The mean radius and mean inverse radius of a valence electron in Hellmann's pseudopotential, for l = 1

One particle moves in the 3D continuum with H = −½∇² + V, where V = −1/r + 3 exp(−2r)/r. Its lowest state with angular momentum l = 1 is ψ, with energy E₀. Enclose the mean radius ⟨r⟩ and the mean inverse radius ⟨1/r⟩, using trial functions that are r exp(−κr) times a polynomial of n terms. Bounds are rounded outwards. Widths are taken from the printed bounds; other table entries, intermediate steps and diagnostics use unrounded values.

The bound τ is rounded up, except where it multiplies another number. The table's energies E are rounded up too.

The core term is positive, so V ≥ −1/r, and the second l = 1 level is at least that Coulomb problem's, β = −1/18.

Take the radial trial function φ = (1 + r)g, with g = r exp(−2r/3). Averages over the density g²r² are [rᵏ exp(−μr)] = (128/729)(k + 4)!/(4/3 + μ)^(k + 5). Hφ = hg, with h = −5/(3r) + 7/9 − 2r/9 + (3/r + 3) exp(−2r). The squared norm is 1 + 15/2 + 135/8 = 203/8, while [(1 + r)h] = −5/9 − 8/9 + 25/12 − 15/4 + 16/625 + 192/3125 + 144/3125 = −83756/28125 ≈ −2.97799 and [h²] ≈ 0.356428. So E ≈ −0.11736, which before rounding leaves the variance σ² ≈ 0.00027325. By Temple and Eckart, φ's angle to ψ has tan θ ≤ τ = σ/(β − E) = 0.016530/0.061804 ≈ 0.2675.

A small angle alone does not bound an unbounded A. But expanding ⟨ψ|A|φ⟩ about either state shows that their means differ by at most τ(Δ + Δ_ψ), where Δ and Δ_ψ are the standard deviations of A in φ and ψ. For A = r, φ has ⟨A⟩ = 4035/812 ≈ 4.969 and ⟨A²⟩ = 5805/203, so Δ = 1.976. The gap limits ψ's spread: Aψ's excited part has the energy ½⟨A′²⟩, so Δ_ψ² ≤ ⟨A′²⟩/(2(β − E)) ≤ 2.845². So ⟨A⟩ ≤ 4.969 + 0.2675×(1.976 + 2.845) ≈ 6.259. From below, A ≥ 0 is enough (Weinhold): ⟨A⟩ ≥ ⟨ψ|A|φ⟩²/4.969 ≥ (4.969 − 0.2675×1.976)²/(4.969(1 + τ²)) ≈ 3.703.

For A = 1/r, φ has ⟨A⟩ = 146/609 ≈ 0.2397 and ⟨A²⟩ = 56/783, so Δ = 0.1185. For l = 1, the kinetic energy T obeys T/2 − 1/r ≥ −1/4, so T ≤ 2(H + 1/4), and Hardy's 1/r² ≤ 8T/9 gives Δ_ψ² ≤ 0.2358 − ⟨A⟩² ≤ 0.4555², with the lower bound found next. So ⟨A⟩ ≤ 0.2397 + 0.2675×(0.1185 + 0.4555) ≈ 0.3933. From below, A ≥ 0 is enough (Weinhold): ⟨A⟩ ≥ ⟨ψ|A|φ⟩²/0.2397 ≥ (0.2397 − 0.2675×0.1185)²/(0.2397(1 + τ²)) ≈ 0.1684.

Each row takes the round κ with the least τ, in a range set by a numerical estimate of ⟨r⟩, with round coefficients up to n = 2 and Ritz vectors beyond, all evaluated in exact rationals. The times leave out the search:
n | κ | ms | E | σ | τ | ⟨r⟩ in φ | in ψ | ⟨1/r⟩ in φ | in ψ
1 | 3/8 | 0.4 | −0.114075 | 0.0353 | 0.604 | 6.667 | [2.6, 10.3] | 0.1875 | [0.058, 0.548]
2 | 2/3 | 0.9 | −0.117359 | 0.0165 | 0.268 | 4.969 | [3.70, 6.26] | 0.2397 | [0.168, 0.394]
3 | no smaller τ found | – | – | – | – | – | – | – | –
4 | 3/4 | 3 | −0.118344 | 0.00353 | 0.0562 | 5.351 | [5.08, 5.64] | 0.2275 | [0.213, 0.259]
6 | 3/4 | 6 | −0.118385 | 0.00144 | 0.0230 | 5.389 | [5.28, 5.51] | 0.2267 | [0.221, 0.240]
8 | 5/8 | 9 | −0.118385 | 0.00117 | 0.0187 | 5.389 | [5.30, 5.49] | 0.2267 | [0.222, 0.237]
12 | 1 | 15 | −0.118385 | 0.000240 | 0.00382 | 5.389 | [5.371, 5.409] | 0.2267 | [0.2258, 0.2289]

The last intervals are 0.71% and 1.4% of their middles wide. Finite differences (uncertified) give ⟨r⟩ = 5.389 and ⟨1/r⟩ = 0.2267, and the rest of the spectrum from −0.0534, so β keeps 97% of the gap. The worked φ's true tan θ is 0.11, against 0.27. For ⟨r⟩, the true Δ_ψ is 2.32, against the last row's bound of 2.83.